A two-dimensional exciton with Rashba coupling in both bands

In effective atomic units, H = ½p² + 1.5(σ_xp_y − σ_yp_x) − 0.75(τ_xp_y − τ_yp_x) − 1/r describes the relative motion at zero total momentum, with Pauli matrices σ and τ for the two carriers and no exchange. Enclose E, the lowest level with J_z = L_z + (σ_z + τ_z)/2 = 0 and odd parity under x → −x combined with σ_xτ_x, in the 2D continuum.

Bounds, including intermediate ones, are rounded outwards (lower ones down, upper ones up), and each ε up to which W ≥ 0 is proved is rounded down. Gaps and percentages come from the printed numbers.

The mirror parity makes the two helicities opposite, so the couplings subtract. Without the attraction, H₀ has in this sector the lowest band ½p² − √((2.25p_y)² + (2.25p_x)²). Its minimum is at |p| = 2.25, where the energy is E₀ = −2.25²/2 = −81/32. Below, a label (m, spin) stands for its normalized projection on the mirror sector, so that m = 0 with ↑↓ has the spinor (|↑↓⟩ − |↓↑⟩)/√2.

Absorbing the coupling into a matrix gauge field costs at most (5.0625 + 5.0625)/2, so the diamagnetic inequality gives E ≥ −2 − 5.0625 = −7.0625. Giving 0.235p² to the attraction puts its lowest level in this sector, n = 1/2, at −2/0.47. Then the band of H₀ − 0.235p² starts at −2.25²/1.06 ≥ −4.776. Together, E ≥ −9.032. From above, the trial function e^(−λr) with n, m, spin = 1/2, 0, ↑↓ has ⟨H⟩ = 0.5λ² − 2λ, and λ = 2 gives E ≤ −2.

To prove E ≥ ε, show that H − ε has no negative eigenvalue. For a share t of the kinetic energy, write H − ε = [t(p² + λ²)/2 − 1/r] + W. The bracket is diagonal in the Sturmians, which are Coulomb functions with the common exponent λ and ⟨1/r⟩ = 1. Its entries are tλn − 1, with n = radial nodes + |m| + ½, so only the first few are negative. If W ≥ 0, then W ≥ WP(PWP)⁻¹PW for any projector P (Aronszajn), and with P on a few Sturmians that leaves a finite matrix. For one function φ, with w = ⟨s, Wφ⟩ on each Sturmian s, the determinant changes sign, so that one negative eigenvalue is lifted, if ⟨φ, Wφ⟩ + Σw²/(tλn − 1) < 0. Sturmians left out of a table have w = 0.

Take t = 0.38, λ = 3.5 and ε = −6.42. Then the band of H₀ − 0.19p² starts at −2.25²/1.24 ≥ −4.08267. That is at least ε + tλ²/2 = −4.0925, so W ≥ 0. For the single Sturmian φ with n, m, spin = 1/2, 0, ↑↓,
  Wφ = [1.085/r + 0.295 + 1.5(σ_xp_y − σ_yp_x) − 0.75(τ_xp_y − τ_yp_x)]φ.
The table has each operator's element between s and φ at λ = 1. By scaling, w is their sum with the weights 0.295/3.5 ≈ 0.084286, 1.5 and −0.75, plus 1.085 for s = φ.
s (n, m, spin) | overlap | σ_xp_y − σ_yp_x | τ_xp_y − τ_yp_x | w | tλn − 1 | w²/(tλn − 1)
1/2, 0, ↑↓ | 1/2 | 0 | 0 | 1.127 | −0.335 | −3.791
3/2, 0, ↑↓ | −1/2 | 0 | 0 | −0.04214 | 0.995 | 0.0018
3/2, 1, ↓↓ | 0 | √2/2 | −√2/2 | 1.591 | 0.995 | 2.544
The last column and ⟨φ, Wφ⟩ = 1.127 add up to −0.12 < 0. That lifts the bracket's only negative entry, so E ≥ −6.42.

A mixture φ = Σ c·s does better, at t = 0.28, λ = 4 and ε = −5.8. Then the band of H₀ − 0.14p² starts at −2.25²/1.44 = −225/64. That covers ε + tλ²/2 = −3.56. With ⟨X⟩ for ⟨s, Xφ⟩ at λ = 4,
  w = ⟨s, Wφ⟩ = 2.88·n·c − 2.2⟨1⟩ + 1.5⟨σ_xp_y − σ_yp_x⟩ − 0.75⟨τ_xp_y − τ_yp_x⟩.
s (n, m, spin) | c | ⟨1⟩ | ⟨σ_xp_y − σ_yp_x⟩ | ⟨τ_xp_y − τ_yp_x⟩ | w | tλn − 1 | w²/(tλn − 1)
1/2, 0, ↑↓ | 20 | 2.7500 | −5.6569 | 5.6569 | 10.022 | −0.44 | −228.27
3/2, 0, ↑↓ | −2 | −3.00000 | 1.22474 | −1.22474 | 0.71567 | 0.68 | 0.753
3/2, 1, ↓↓ | −8 | −3.216506 | 14.84924 | −14.84924 | 5.9271 | 0.68 | 51.663
5/2, 0, ↑↓ | −1 | −0.12500 | 5.6569 | −5.6569 | 5.8030 | 1.8 | 18.708
5/2, 1, ↓↓ | 1 | 2.35705 | −2.44949 | 2.44949 | −3.4969 | 1.8 | 6.7935
7/2, 0, ↑↓ | 0 | 0.37500 | −1.2247 | 1.2247 | −3.5806 | 2.92 | 4.3906
7/2, 1, ↓↓ | 0 | −0.353553 | −1.73205 | 1.73205 | −3.1193 | 2.92 | 3.3322
Here Σ cw = 142.3 and the last column sums to −142.6. Their total is negative, so E ≥ −5.8.

Now P takes all Sturmians with n ≤ N. The upper bound is Rayleigh–Ritz's in the same shells, with its own λ, and both are checked in interval arithmetic.
N | functions | λ | t | lower | upper | gap/binding | seconds, given λ
1/2 | 1 | 3.5 | 0.38 | −6.42 | −2.0 | 1.4 | 0.008
3/2 | 3 | 3.5 | 0.336 | −5.89 | −5.39 | 0.16 | 0.009
5/2 | 5 | 3.5 | 0.326 | −5.764 | −5.663 | 0.032 | 0.009
9/2 | 9 | 3.5 | 0.324 | −5.73668 | −5.7338 | 9.0e-4 | 0.009
13/2 | 13 | 3.5 | 0.324 | −5.735873 | −5.735797 | 2.4e-5 | 0.009
19/2 | 19 | 3.5 | 0.32 | −5.73585106 | −5.73585074 | 1.0e-7 | 0.007
The binding energy obeys 3.20460074 ≤ E₀ − E ≤ 3.20460106, and relative gaps use its lower end. The earlier lower bounds fall short of the best upper one by 41% (diamagnetic inequality), 103% (shared kinetic energy), 21% (one-function projection) and 2.0% (mixture).

Perturbation theory from −2 adds −5.0625 (|m| = 1) at second order. Its total, −7.06, is below the best lower bound by 41% of the binding energy.

At N = 13/2 and λ = 3.5, a small t leaves more Sturmians with tλn < 1, and a large t makes W ≥ 0 fail sooner:
t | 1/(tλ) | W ≥ 0 is proved up to ε = | lower
0.03 | 9.52 | −2.794 | none found
0.08 | 3.57 | −3.242 | −5.73653
0.2 | 1.43 | −4.390 | −5.73598
0.324 | 0.882 | −5.729 | −5.735873
0.64 | 0.446 | −10.952 | −10.96

The best Ritz function's moments (uncertified), with the first trial's in brackets, are ⟨1/r⟩ ≈ 4.93 (4.00), ⟨r⟩ ≈ 0.381 (0.500), ⟨σ_xp_y − σ_yp_x⟩ ≈ −2.91 (0), ⟨τ_xp_y − τ_yp_x⟩ ≈ 2.91 (0) and ⟨σ·τ⟩ ≈ −1.59 (−3.00). The weights of abs(m) = 0 and 1 are 0.6463 and 0.3537.

Varying a factor on the coupling:
factor | E₀ | binding at least | at most
0.3 | −0.2278 | 2.1975 | 2.1976
0.7 | −1.240 | 2.7554 | 2.7555
1 | −81/32 | 3.2046 | 3.2047
1.4 | −4.96125 | 3.7806 | 3.7808

The sector's lowest level of H + g(σ_xp_y − σ_yp_x) is concave in g, and its slope is the mean ⟨σ_xp_y − σ_yp_x⟩. So the chords between lower bounds at ±g and E ≤ −5.73585074 enclose that mean.
g | lower at g | lower at −g | mean ≥ | ≤
0.4 | −6.97619086 | −4.65032047 | −3.11 | −2.71
0.04 | −5.85295802 | −5.62029040 | −2.928 | −2.889
0.005 | −5.75040491 | −5.72132136 | −2.9109 | −2.9058